A moment bootstrap for the Hubbard model with exchange on the dice lattice at n = 2/3

Spin-½ electrons move on an infinite two-dimensional lattice with sites A, B and C in each cell. Each cell's bonds, with the far end's cell offset in brackets, are A–B, B–A(1,0), C–A(1,0), B–A(0,1), C–A(0,1), C–A(1,1). Coordination numbers are 6 for A, and 3 for B and C.

  H = Σ_bonds [−t T_ij + J S_i·S_j] + Σ_sites U d_i,

with T_ij = Σ_σ (c†_iσ c_jσ + h.c.), n_i = n_i↑ + n_i↓, d_i = n_i↑ n_i↓ and S_i the spin at i. Here t = 1, J = 2 and U = 10. There are n = 2/3 electrons per site, or 2 per cell, and e is the ground-state energy per site. Which families of operators raise the lower bound on e most?

Bounds on e are rounded outwards (lower ones down, upper ones up). Gaps and percentages come from the rounded bounds.

For any operators O_a, the matrix ⟨O_a† O_b⟩ is positive semidefinite. The expectation values (moments) of a ground state averaged over the symmetries of H obey this. So the least energy of all symmetric moments that do, and that have the given density, is a lower bound, which a sum of squares certifies. Sites are named by position, so B10 is site B of cell (1,0). The equations of motion
  [c↑(A11), H] = −[c↑(C00) + c↑(B01) + c↑(C01) + c↑(B10) + c↑(C10) + c↑(B11)] + 10 n↓(A11) c↑(A11) + ([S(C00) + S(B01) + S(C01) + S(B10) + S(C10) + S(B11)]·σ c(A11))↑,
  [c↑(B00), H] = −[c↑(A00) + c↑(A01) + c↑(A10)] + 10 n↓(B00) c↑(B00) + ([S(A00) + S(A01) + S(A10)]·σ c(B00))↑
suggest which O to try, with σ the Pauli matrices.

Positive density matrices on single bonds, kept throughout, give e ≥ −3.2207. At that optimum the amplitudes g = ⟨c†_i↑ c_j↑⟩ around site A have Σg² = 6 × 0.2572² ≈ 0.397, above Pauli's limit ⟨n↑⟩(1 − ⟨n↑⟩) = 0.386 × 0.614 ≈ 0.237. Operators are taken from windows: those of radius 0 to 3, counted in bonds, around the sites A00 B00 hold 2, 9, 20 and 36 sites. Taking as O every c_i and c†_i in the largest window gives −3.0748. That optimum has Σg² = 6 × 0.18188² ≈ 0.198. The site is empty, spin up, spin down or doubly occupied with probabilities 0.331, 0.310, 0.310 and 0.049, for which Cauchy–Schwarz allows 0.310(√0.331 + √0.049)² ≈ 0.197. Adding b_iσ = (2n_i,−σ − 1)c_iσ gives −2.5353. With windows of radius 0, 1, 2 and 3 this bound is −3.2207, −2.5738, −2.5443 and −2.5353.

Upper bounds come from trial states. Uncorrelated sites, filled at random so as to minimize just the on-site terms, have energy 0. A Hartree–Fock state in a tripled cell (local spins up to 0.48, a net spin of 0.07 per site, densities that differ by up to 0.71 on equivalent sites) gives e ≤ −1.0132. Separate strips holding 5/6 of the bonds, in matrix-product states of bond dimension 120, give e ≤ −1.2436. A gap is the distance from a lower bound to −1.2436, relative to the energy 1.2436 gained over the uncorrelated sites.

Each round now tries every remaining family and keeps the best. One-site operators fill the window of radius 2, and the others that of radius 1, which has 10 bonds. Here a pair i, j is a bond; l is two bonds from i; ñ_i = n_i − 1. Adjoints and all spin components are included. The 4-site ρ is the density matrix of the sites B00 C00 A01 A10. A ground state also has ⟨[H, O]⟩ = 0, which is tried for number-conserving O of low degree whose equation needs no new moments. Trials above a size limit were skipped. Each entry is the rise of the rounded lower bound, in percent of the distance 1.2917 from −2.5353 to the upper bound, and 0 stands for anything under 0.05.
family | new moments at first | round 1 | round 2 | round 3 | round 4 | round 5 | round 6
{n_i, n_i², S_i, c†_i c_j} | 158 | 17.1 | 0 | 0 | 0 | 0 | not tried
{c_i c_i, c_i c_j} | 54 | 0 | 0 | 0 | 0 | 0 | 0
ñ_i c_j | 158 | 4.6 | 2.1 | 1.2 | 0.6 | kept | kept
S_i c_j | 178 | 62.3 | kept | kept | kept | kept | kept
c†_i c_j c_j | 158 | 0.2 | 1.4 | 0.9 | 0.6 | 0.5 | not tried
S_i S_j | 25 | 39.1 | 0 | 0 | 0 | 0 | 0
S_i b_j | 178 | 55.3 | 3.1 | 2.0 | kept | kept | kept
ñ_i b_j | 158 | 5.4 | 0.7 | 0.4 | 0.3 | 0.4 | not tried
ñ_i c_l | 318 | 0 | 0 | 0.4 | 0.4 | 0.6 | kept
S_i S_l | 70 | 0 | 0 | 0 | 0 | 0 | 0
4-site ρ | 288 | 39.7 | 5.2 | kept | kept | kept | kept
⟨[H, O]⟩ = 0 | 0 | no equations | 0.5 | 0.6 | 0.2 | 0.1 | 0.1
Once S_i c_j is in, the gain from c†_i c_j c_j grows from 0.2% to 1.4%. Once S_i c_j is in, the gain from ⟨[H, O]⟩ = 0 grows from 0% to 0.5%. Most of what S_i b_j offered in round 1 is also supplied by S_i c_j. Most of what S_i S_j offered in round 1 is also supplied by S_i c_j.

In the ladder each row adds to those above it. The last columns are some uncertified means at one optimum. Sums and limits use their unrounded values.
added | moments | largest matrix | seconds for this solve alone | lower bound | gap | d_i on A | d_i on B and C | T_ij | S_i·S_j | Σg² | its Cauchy–Schwarz limit
bonds only | 14 | 4 | <0.1 | −3.2207 | 159% | 0.105 | 0.026 | 1.029 | −0.422 | 0.397 | 0.228
c_i | 41 | 36 | <0.1 | −3.0748 | 147% | 0.049 | 0.011 | 0.728 | −0.464 | 0.198 | 0.197
b_i | 106 | 72 | 0.1 | −2.5353 | 104% | 0.034 | 0.014 | 0.505 | −0.433 | 0.096 | 0.180
S_i c_j | 284 | 92 | 0.4 | −1.7309 | 39% | 0.018 | 0.007 | 0.519 | −0.201 | 0.101 | 0.149
4-site ρ | 552 | 92 | 0.9 | −1.6640 | 34% | 0.019 | 0.007 | 0.508 | −0.190 | 0.097 | 0.142
S_i b_j | 776 | 112 | 2 | −1.6380 | 32% | 0.022 | 0.008 | 0.506 | −0.187 | 0.096 | 0.144
ñ_i c_j | 989 | 132 | 3 | −1.6298 | 31% | 0.022 | 0.007 | 0.507 | −0.185 | 0.097 | 0.145
ñ_i c_l | 1515 | 168 | 7 | −1.6221 | 30% | 0.022 | 0.007 | 0.508 | −0.182 | 0.097 | 0.146
⟨[H, O]⟩ = 0 | 1515 | 168 | 10 | −1.6205 | 30% | 0.026 | 0.007 | 0.514 | −0.183 | 0.099 | 0.148
A spin with six neighbours has Σ_j S_i·S_j ≥ −2. In the row 'b_i', site A holds a spin with probability 0.654, which allows −1.308, yet the sum is −2.598. The later rows respect this to 0.01 at that site.

From the bound −1.6205 after round 6, leaving out c_i costs 0.1212; S_i c_j costs 0.1108; b_i costs 0.0723; 4-site ρ costs 0.0522; S_i b_j costs 0.0169; ñ_i c_j costs 0.0101; ñ_i c_l costs 0.0080; ⟨[H, O]⟩ = 0 costs 0.0016.

The gap 0.3769 of the best bound splits among the terms of H by the difference of their uncertified means:
term | coefficient per site | mean in the bound | in the best trial state | part of the gap
d_i on A | 10/3 | 0.02621 | 0.02531 | −0.003
d_i on B and C | 20/3 | 0.00749 | 0.00726 | −0.002
T_ij | −2 | 0.51368 | 0.43337 | 0.161
S_i·S_j | 4 | −0.18259 | −0.12743 | 0.221

Result: −1.6205 ≤ e ≤ −1.2436, a gap of 30%. The best mean-field energy found, −1.0132, is too high by 0.2304 to 0.6073.